Casimir bounds for Mn₉ as a 9-site fragment of the face-centred cubic lattice

Sites 1, 2, 3, 4, 6, 9 are Mn²⁺ (s = 5/2); sites 5, 7, 8 are Mn³⁺ (s = 2). H = Σ J Sᵢ·Sⱼ over 16 bonds (model values, cm⁻¹):
J = 10 on 6–8, 8–9
J = 6 on 5–7
J = 4 on 4–5, 4–7, 5–6, 5–8, 7–8, 7–9
J = 2 on 1–2, 1–3, 1–4, 2–3, 2–4, 3–4, 4–8
Bound E₀, the lowest of its 5,832,000 energies, by splitting H into solvable pieces.

Bounds are rounded outwards (lower ones down, upper ones up). Gaps, the slack and its shares come from the printed numbers.

If H is a sum of pieces, E₀ is at least the sum of their lowest eigenvalues. S(A) sums the spins on the sites A, so S(A)² = Σ s(s+1) + 2Σ Sᵢ·Sⱼ. Two such spins of sizes a and b, coupled to c (written a ⊗ b → c), have S(A)·S(B) = [c(c+1) − a(a+1) − b(b+1)]/2. Images are under the 12 symmetries generated by (2 3), (1 2) and (5 7)(6 9).

Minimizing each bond, E₀ ≥ −6×2×(5/2)×(5/2 + 1) − 4×4×2×(5/2 + 1) − 2×2×(5/2 + 1) − 6×2×(2 + 1) − 2×4×2×(2 + 1) − 2×10×2×(5/2 + 1) = −455. That would need S₄·S(1,2,3,5,7,8) = −3×8.75 − 3×7 = −47.25, below its minimum −36.25.

A star is a site with some of its neighbours. A linear program shares the couplings among stars:
  S₄·S(1,2,3,5,7) ≥ −(5/2)×(23/2 + 1) = −31.25
  3 S₅·S(4,6,7,8) ≥ −3×2×(9 + 1) = −60; likewise S₇·S(4,5,8,9)
  S₈·S(4,5,6,9) ≥ −2×(19/2 + 1) = −21; likewise S₈·S(4,6,7,9)
  S₁·S(2,3,4) ≥ −(5/2)×(15/2 + 1) = −21.25; likewise S₂·S(1,3,4) and S₃·S(1,2,4)
  S₆·S(5,8) ≥ −(5/2)×(4 + 1) = −12.5; likewise S₉·S(7,8)
  7 S₈·S(6,9) ≥ −7×2×(5 + 1) = −84
Pairs in several pieces get their full J: 2×1 = 2 on 1–2, 1–4, 4–8; 3 + 1 = 4 on 4–5, 5–6, 5–8; 2×3 = 6 on 5–7; 7 + 3×1 = 10 on 6–8 (and pairs equivalent by symmetry). So E₀ ≥ −31.25 − 2×60 − 2×21 − 3×21.25 − 2×12.5 − 84 = −366. No weights do better: ⟨Sᵢ·Sⱼ⟩ = −7.25 on 1–2, 1–3, 2–3; −6.75 on 1–4, 2–4, 3–4; −5.5 on 4–5, 4–7; −5 on 4–8; −6.5 on 5–6, 7–9; −4 on 5–7, 5–8, 7–8; −6 on 6–8, 8–9 obeys all such inequalities at this energy. But it makes S(1,2,3,4)² = 35 + 2×(−3×7.25 − 3×6.75) = −49, below its minimum 0.

Adding triangles and tetrahedra:
  S(1,2,3,4)² ≥ 0
  2 S₈·S(4,6,9) ≥ −2×2×(15/2 + 1) = −34
  2 S(4,5,7)² ≥ 2×(1/2)×(3/2) = 1.5
  2 S(5,6,8)² ≥ 2×(1/2)×(3/2) = 1.5; likewise S(7,8,9)²
  4 S₈·S(6,9) ≥ −4×2×(5 + 1) = −48
  2 S₅·S₇ ≥ −2×2×(2 + 1) = −12
Pairs in several pieces get their full J: 4 + 2 = 6 on 5–7; 2×4 + 2 = 10 on 6–8 (and pairs equivalent by symmetry). Subtract the squares' s(s+1) terms, 10×8.75 + 12×6 = 159.5. So E₀ ≥ −34 + 1.5 + 2×1.5 − 48 − 12 − 159.5 = −249. Bicliques such as S(5,8)·S(4,6,7) gain nothing.

S(A)², S(B)² and S(A)·S(B) commute, so mixed pieces are solvable too, bonded or not:
  2 S₄·S(1,2,3,5,7) + 0.55 S(1,2,3,5,7)² is least at 5/2 ⊗ 9/2 → 2: 2×(−13.75) + 0.55×24.75 = −13.8875
  2 S(4,6,9)·S(5,7,8) + 0.4 S(4,6,9)² + 2 S(5,7,8)² is least at 15/2 ⊗ 4 → 7/2: 2×(−34) + 0.4×63.75 + 2×20 = −2.5
  −1.1 S(5,7)·S(1,2,3) + 0.45 S(5,7)² + 0.45 S(1,2,3)² is least at 4 ⊗ 9/2 → 17/2: −1.1×18 + 0.45×20 + 0.45×24.75 = 0.3375
  −2 S₆·S(7,9) + S(7,9)² is least at 5/2 ⊗ 5/2 → 5: −2×6.25 + 8.75 = −3.75 [2 images]
  8 S₈·S(6,9) + 1.6 S(6,9)² is least at 2 ⊗ 5 → 3: 8×(−12) + 1.6×30 = −48
  −0.8 S₄·S₆ ≥ −0.8×(5/2)×(5/2) = −5; likewise S₄·S₉
Pairs in several pieces get their full J: 1.1 + 0.9 = 2 on 1–2; 1.1 − 1.1 = 0 on 1–5; 2×2 = 4 on 4–5, 5–6; 0.8 − 0.8 = 0 on 4–6; 4 + 1.1 + 0.9 = 6 on 5–7; 2 − 2 = 0 on 5–9; 8 + 2 = 10 on 6–8; 3.2 + 0.8 − 2×2 = 0 on 6–9 (and pairs equivalent by symmetry). Subtract the squares' s(s+1) terms, 9.4×8.75 + 10×6 = 142.25. So E₀ ≥ −13.8875 − 2.5 + 0.3375 − 2×3.75 − 48 − 2×5 − 142.25 = −223.8.

Any state's mean energy bounds E₀ from above. A collinear state with 2, 3, 5, 8 down frustrates 1–4, 2–3, 4–7, 5–8, 7–9 and gives −2×50 − 24 − 2×20 − 16 − 4×12.5 − 10 + 2×12.5 + 16 + 2×20 = −159. In a coupled state Sᵢ acts as gᵢS(A) (projection theorem), with g = 1 at first. Joining A to B adds the energy K times the product S(A)·S(B), where K = Σ J gᵢgⱼ over the bonds between them:
  Align S(6,9) to 5: g = 1/2.
  S₅ with S₇, 2 ⊗ 2 → 2: product (6 − 6 − 6)/2 = −3, K = 6, energy −18; g scales by 1/2 and 1/2.
  S(6,9) with S₈, 5 ⊗ 2 → 3: product (12 − 30 − 6)/2 = −12, K = 2×10×(1/2) = 10, energy −120; g scales by (30 − 12)/12 = 3/2 and −1/2.
  S₄ with S(6,8,9), 5/2 ⊗ 3 → 11/2: product (35.75 − 8.75 − 12)/2 = 7.5, K = 2×(−1/2) = −1, energy −7.5; g scales by (8.75 + 7.5)/35.75 = 5/11 and 6/11.
  S(4,6,8,9) with S(5,7), 11/2 ⊗ 2 → 7/2: product (15.75 − 35.75 − 6)/2 = −13, K = 2×4×(5/11)×(1/2) + 2×4×(9/22)×(1/2) + 2×4×(−3/11)×(1/2) = 26/11, energy −338/11; g scales by (35.75 − 13)/15.75 = 13/9 and −4/9.
  S₁ with S₂, 5/2 ⊗ 5/2 → 0: product (0 − 8.75 − 8.75)/2 = −8.75, K = 2, energy −17.5.
  S₃ with S(4…9), 5/2 ⊗ 7/2 → 1: product (2 − 8.75 − 15.75)/2 = −11.25, K = 2×(65/99) = 130/99, energy −325/22.
So E₀ ≤ −18 − 120 − 7.5 − 338/11 − 17.5 − 325/22 = −208.5, with S = 1 carried by S(3…9).

method | certified E₀ | relative gap to −216.38
16 bonds | ≥ −455.00 | 110%
+ 119 stars | ≥ −366.00 | 69%
+ 12 triangles and tetrahedra | ≥ −249.00 | 15%
+ 12 bicliques | ≥ −249.00 | 15%
8 pieces as above | ≥ −223.80 | 3.4%
best mixed pieces found (0.2 s) | ≥ −222.48 | 2.8%
SDP, ⟨O†O⟩ ≥ 0 for O linear in the spins (14 moments, <0.1 s) | ≥ −254.26 | 18%
SDP, O quadratic (173 moments, 0.1 s) | ≥ −217.66 | 0.59%
collinear | ≤ −159.00 | 27%
coupled | ≤ −208.50 | 3.6%
matrix-product state (80 multiplets kept, S = 1, 2 s) | ≤ −216.38 | 0

Uncertified ⟨Sᵢ·Sⱼ⟩, averaged over images, in the matrix-product state (coupled state in brackets): −2.92 (−2.92) on 1–2, −2.55 (−2.46) on 1–4, −2.61 (−2.95) on 4–5, −4.22 (−3.75) on 4–8, −3.99 (−2.66) on 5–6, −3.47 (−3.00) on 5–7, 1.58 (1.77) on 5–8, −5.71 (−6.00) on 6–8. The last split's slack, −216.38 + 223.8 = 7.42, divides among its pieces by how far their means in that state (from unrounded correlations) exceed their minima:
piece | mean | minimum | share with images
−2 S₆·S(7,9) + S(7,9)² | −2.12 | −3.75 | 44%
−0.8 S₄·S₆ | −4.36 | −5 | 17%
−1.1 S(5,7)·S(1,2,3) + 0.45 S(5,7)² + 0.45 S(1,2,3)² | 1.45 | 0.3375 | 15%
2 S(4,6,9)·S(5,7,8) + 0.4 S(4,6,9)² + 2 S(5,7,8)² | −1.80 | −2.5 | 9%
2 S₄·S(1,2,3,5,7) + 0.55 S(1,2,3,5,7)² | −13.35 | −13.8875 | 7%
8 S₈·S(6,9) + 1.6 S(6,9)² | −47.47 | −48 | 7%
Rounding makes the shares total 99%.